A ground-state mean from energy bounds: the Ising model in a tilted field on an infinite chain

Each site has a spin ½ with Pauli matrices X, Y, Z, and a string is a product of these. H is the sum of h over all shifts of the site numbers. Its ground-state energy is e₀ for each copy of h. Enclose ⟨O⟩ in any ground state that those shifts leave unchanged, for
  (a) h = −Z₁Z₂ − 2X₁ − Z₁
    O = Z₁Z₂
  (b) h = −2Z₁Z₂ − X₁ − Z₁
    O = X₁
  (c) h = −Z₁Z₂ − X₁ − Z₁
    O = Z₁
  (d) h = −Z₁Z₂ − 2X₁ − 2Z₁
    O = Z₁

Bounds are rounded outwards (lower ones down, upper ones up). Percentages come from the rounded numbers as printed.

(a) For an upper bound, take the state (unnormalized, with Z = 1 on ↑), repeated every two sites:
  6|↑↑⟩ + 2|↑↓⟩ + 2|↓↑⟩ + |↓↓⟩ on sites 1 and 2, with ⟨X₁⟩ = ⟨X₂⟩ = 28/45, ⟨Z₁⟩ = ⟨Z₂⟩ = 7/9, ⟨Z₁Z₂⟩ = 29/45
A term's mean is the product of its parts' means in the blocks. The terms of h and of its shift by 1 give e₀ ≤ [−29/45 − 2·(28/45) − 7/9 − (7/9)·(7/9) − 2·(28/45) − 7/9]/2 = −1072/405 ≤ −2.6469.

From here on, consider only states that H's shifts leave unchanged, so that a string and its shifts have the same mean. If K = h + λO has ⟨K⟩ ≥ L in every such state, then in a ground state λ⟨O⟩ is at least L minus the trial energy.

For λ = 1, K = −2X₁ − Z₁. On any set of mutually anticommuting strings P, Σ⟨P⟩² ≤ 1, because the operator Σ⟨P⟩P has the mean Σ⟨P⟩² and squares to that same number. These inequalities can be added with weights. The weighted sets
  1 × {X₁, Z₁}
add up to ⟨X₁⟩² + ⟨Z₁⟩² ≤ 1. By Cauchy–Schwarz, with each squared coupling divided by its coefficient in that sum,
  ⟨K⟩² ≤ 1·(4 + 1) = 5,
so ⟨O⟩ ≥ (−√5 + 2.6469) ≥ 0.410.

For λ = −3, K = −4Z₁Z₂ − 2X₁ − Z₁. The weighted sets
  1 × {X₁, Z₁}
  4 × {Z₁Z₂, X₁}
add up to 4⟨Z₁Z₂⟩² + 5⟨X₁⟩² + ⟨Z₁⟩² ≤ 5. By Cauchy–Schwarz,
  ⟨K⟩² ≤ 5·(16/4 + 4/5 + 1) = 29,
so ⟨O⟩ ≤ (√29 − 2.6469)/3 ≤ 0.913.

Hence 0.410 ≤ ⟨O⟩ ≤ 0.913, which is 25% of [−1, 1]. Numerically (uncertified, on a ring of 12 sites) ⟨O⟩ ≈ 0.623.

(b) For an upper bound, start from the state with Z₁ = Z₂ = 1, repeated every two sites. With c = cos θ and s = sin θ, U = exp(iθG/2) has U†PU = cP + i·sPG if P anticommutes with G. Apply U, with all its repeats, in turn for
  G = Y₁, c₁ = 40/41, s₁ = −9/41
  G = Y₂, c₂ = 40/41, s₂ = −9/41
Only products of the fixed strings have nonzero means in the starting state, so ⟨Z₁Z₂⟩ = ⟨Z₂Z₃⟩ = c₁c₂ = 1600/1681, ⟨X₁⟩ = −s₁ = 9/41, ⟨Z₁⟩ = c₁ = 40/41, ⟨X₂⟩ = −s₂ = 9/41, ⟨Z₂⟩ = c₂ = 40/41. The terms of h and of its shift by 1 give e₀ ≤ [−2·(1600/1681) − 9/41 − 40/41 − 2·(1600/1681) − 9/41 − 40/41]/2 = −5209/1681 ≤ −3.0987.

For λ = 1/2, K = −2Z₁Z₂ − (1/2)X₁ − Z₁. The weighted sets
  1 × {X₁, Z₁}
  2 × {Z₁Z₂, X₁}
add up to 2⟨Z₁Z₂⟩² + 3⟨X₁⟩² + ⟨Z₁⟩² ≤ 3. By Cauchy–Schwarz,
  ⟨K⟩² ≤ 3·(4/2 + (1/4)/3 + 1) = 37/4,
so ⟨O⟩ ≥ (−√(37/4) + 3.0987)/(1/2) ≥ 0.114.

For λ = −1, K = −2Z₁Z₂ − 2X₁ − Z₁. The weighted sets
  1 × {X₁, Z₁}
  2 × {Z₁Z₂, X₁}
add up to 2⟨Z₁Z₂⟩² + 3⟨X₁⟩² + ⟨Z₁⟩² ≤ 3. By Cauchy–Schwarz,
  ⟨K⟩² ≤ 3·(4/2 + 4/3 + 1) = 13,
so ⟨O⟩ ≤ (√13 − 3.0987) ≤ 0.507.

Hence 0.114 ≤ ⟨O⟩ ≤ 0.507, which is 20% of [−1, 1]. Numerically ⟨O⟩ ≈ 0.201.

(c) For an upper bound, take these blocks side by side, repeated every two sites:
  6|↑⟩ + |↓⟩ on site 1, with ⟨X₁⟩ = 12/37, ⟨Z₁⟩ = 35/37
  6|↑⟩ + |↓⟩ on site 2, with ⟨X₂⟩ = 12/37, ⟨Z₂⟩ = 35/37
The terms of h and of its shift by 1 give e₀ ≤ [−(35/37)·(35/37) − 12/37 − 35/37 − (35/37)·(35/37) − 12/37 − 35/37]/2 = −2964/1369 ≤ −2.1650.

For λ = 1, K = −Z₁Z₂ − X₁. The weighted sets
  1 × {Z₁Z₂, X₁}
add up to ⟨Z₁Z₂⟩² + ⟨X₁⟩² ≤ 1. By Cauchy–Schwarz,
  ⟨K⟩² ≤ 1·(1 + 1) = 2,
so ⟨O⟩ ≥ (−√2 + 2.165) ≥ 0.750.

For λ = −3, K = −Z₁Z₂ − X₁ − 4Z₁. The weighted sets
  4 × {X₁, Z₁}
  1 × {Z₁Z₂, X₁}
add up to ⟨Z₁Z₂⟩² + 5⟨X₁⟩² + 4⟨Z₁⟩² ≤ 5. By Cauchy–Schwarz,
  ⟨K⟩² ≤ 5·(1 + 1/5 + 16/4) = 26,
so ⟨O⟩ ≤ (√26 − 2.165)/3 ≤ 0.979.

Hence 0.750 ≤ ⟨O⟩ ≤ 0.979, which is 11% of [−1, 1]. Numerically ⟨O⟩ ≈ 0.942.

(d) For an upper bound, take these blocks side by side, repeated every two sites:
  4|↑⟩ + |↓⟩ on site 1, with ⟨X₁⟩ = 8/17, ⟨Z₁⟩ = 15/17
  4|↑⟩ + |↓⟩ on site 2, with ⟨X₂⟩ = 8/17, ⟨Z₂⟩ = 15/17
The terms of h and of its shift by 1 give e₀ ≤ [−(15/17)·(15/17) − 2·(8/17) − 2·(15/17) − (15/17)·(15/17) − 2·(8/17) − 2·(15/17)]/2 = −1007/289 ≤ −3.4844.

For λ = 3/2, K = −Z₁Z₂ − 2X₁ − (1/2)Z₁. The weighted sets
  1 × {X₁, Z₁}
  2 × {Z₁Z₂, X₁}
add up to 2⟨Z₁Z₂⟩² + 3⟨X₁⟩² + ⟨Z₁⟩² ≤ 3. By Cauchy–Schwarz,
  ⟨K⟩² ≤ 3·(1/2 + 4/3 + (1/4)/1) = 25/4,
so ⟨O⟩ ≥ (−√(25/4) + 3.4844)/(3/2) ≥ 0.656.

For λ = −3, K = −Z₁Z₂ − 2X₁ − 5Z₁. The weighted sets
  5 × {X₁, Z₁}
  1 × {Z₁Z₂, X₁}
add up to ⟨Z₁Z₂⟩² + 6⟨X₁⟩² + 5⟨Z₁⟩² ≤ 6. By Cauchy–Schwarz,
  ⟨K⟩² ≤ 6·(1 + 4/6 + 25/5) = 40,
so ⟨O⟩ ≤ (√40 − 3.4844)/3 ≤ 0.947.

Hence 0.656 ≤ ⟨O⟩ ≤ 0.947, which is 15% of [−1, 1]. Numerically ⟨O⟩ ≈ 0.879.